Band bottom of a body-centred tetragonal array of quantum dots with space group I4̄

A particle in the infinite continuum has H = −∇²/(4π²) + V. The cell is spanned by perpendicular vectors of lengths 1, 1 and 0.8, with the extra translation (1/2, 1/2, 1/2). With centres in fractional coordinates, V = −15 in cubes of side 0.28 (parallel to the axes) centred at (1/8, 1/4, 0.35), (1/4, 5/8, 0.15), (1/4, 7/8, 0.65) and (3/8, 1/4, 0.85); and V = 0 elsewhere. Bound its least energy E₀.

Bounds are rounded outwards (lower ones down, upper ones up), and each term in a sum's upper bound is rounded up. Percentage widths come from the printed numbers.

The cubes fill f = 8×0.28³/0.8 ≈ 0.21952 of the cell. So ⟨V⟩ ≈ −3.293, its variance is σ² ≈ 38.549, and −15 ≤ E₀ ≤ −3.29. Wave vectors are listed in the reciprocal basis, so exp(2πi G·r) is periodic for integers G = (h, j, l) with h + j + l even, and |G|² = h² + j² + 1.5625l². The ground state is periodic, and every wave but the constant has kinetic energy t = |G|² ≥ 2. Temple's bound fails, since 2 − 15 doesn't exceed ⟨V⟩. Capping all those t at 2 lowers H to 2 + V minus 2 times the projector on the constant. So E is a lower bound if 2 + V − E is positive, with harmonic mean at least 2. At E = −13.49 that mean is 1/(0.21952/0.49 + 0.78048/15.49) ≈ 2.006.

The Fourier coefficients are V(G) = V f F S, where F is the product of sin x/x at x = π × side × each Cartesian component of G, and S is the mean of exp(−2πi G·r) over the centres. Let w sum |V(G)|² over a set of equivalent G, so that by Parseval the w total σ². Among the first shells, it vanishes for (1, 1, 0) and (2, 2, 0). Off the constant, H ≥ t − 15, so by the Schur complement any E below −13 with Σ w/(t − 15 − E) ≤ ⟨V⟩ − E is a lower bound. Try E = −13.61, with F and w calculated from unrounded values:

G | count | t | F | S | w | w/(t − 1.39) ≤
(1, 0, 1) | 8 | 2.5625 | 0.710 | −0.208 − 0.286i | 5.4626 | 4.659
(2, 0, 0) | 4 | 4 | 0.558 | −0.5 | 3.3801 | 1.296
(0, 0, 2) | 2 | 6.25 | 0.368 | −0.309 | 0.2802 | 0.058
(2, 1, 1) | 8 | 6.5625 | 0.396 | 0.502 + 0.118i | 3.6204 | 0.700
(1, 2, 1) | 8 | 6.5625 | 0.396 | −0.086 + 0.691i | 6.5973 | 1.276
(1, 1, 2) | 8 | 8.25 | 0.282 | −0.672i | 3.1254 | 0.456

The remaining 16.083, or 42% of σ², has t ≥ 10 and adds at most 1.868. The total, 10.313, is under ⟨V⟩ − E ≥ 10.317, so E₀ ≥ −13.61, which is worse than −13.49.

Now keep all waves below t = Λ, and write [g] for a function's matrix in them. Schur's bound subtracts ([V²] − [V]²)/(Λ − 15 − E) from [V]. Capping the kinetic energy at Λ replaces [V] by [1/(Λ + V − E)]⁻¹ − Λ + E, since a positive g is at least [1/g]⁻¹. Either way, E is a lower bound if t plus that matrix has no eigenvalue below E.

waves | Λ | Ritz (upper) | Schur | capped | width/(⟨V⟩ − E₀) | time
1 | 2 | −3.29 | −16.03 | −13.49 | 164% | 4 ms
17 | 6.25 | −5.88 | −14.88 | −11.22 | 86% | 7 ms
47 | 10 | −8.11 | −12.87 | −10.43 | 37% | 13 ms
167 | 22.25 | −9.36 | −10.11 | −9.86 | 8.0% | 0.1 s
369 | 38.6 | −9.46 | −9.76 | −9.69 | 3.7% | 0.6 s
995 | 72 | −9.528 | −9.622 | −9.610 | 1.3% | 8.9 s

So −9.610 ≤ E₀ ≤ −9.528. The table's percentages take ⟨V⟩ − E₀ as 6.235. From 167 waves on, the width falls about as Λ^−1.5. The Ritz state has kinetic energy 3.7, and 88% of its weight in the cubes, which fill 22%.

Second-order perturbation theory has Σw/t ≈ 2.1317 + 0.8450 + 0.0448 + 0.5517 + 1.0053 + 0.3788, plus at most 1.609. Its energy, in [−9.86, −8.25], isn't placed on either side of E₀ by these bounds.

At other strengths:

V scaled by | ⟨V⟩ | capped, one wave | E₀ from 369 waves
−1 | 3.29 | 0.39 | [1.092, 1.147]
0.25 | −0.82 | −2.43 | [−1.264, −1.244]
1 | −3.29 | −13.49 | [−9.69, −9.46]
4 | −13.17 | −58.46 | [−53.23, −52.28]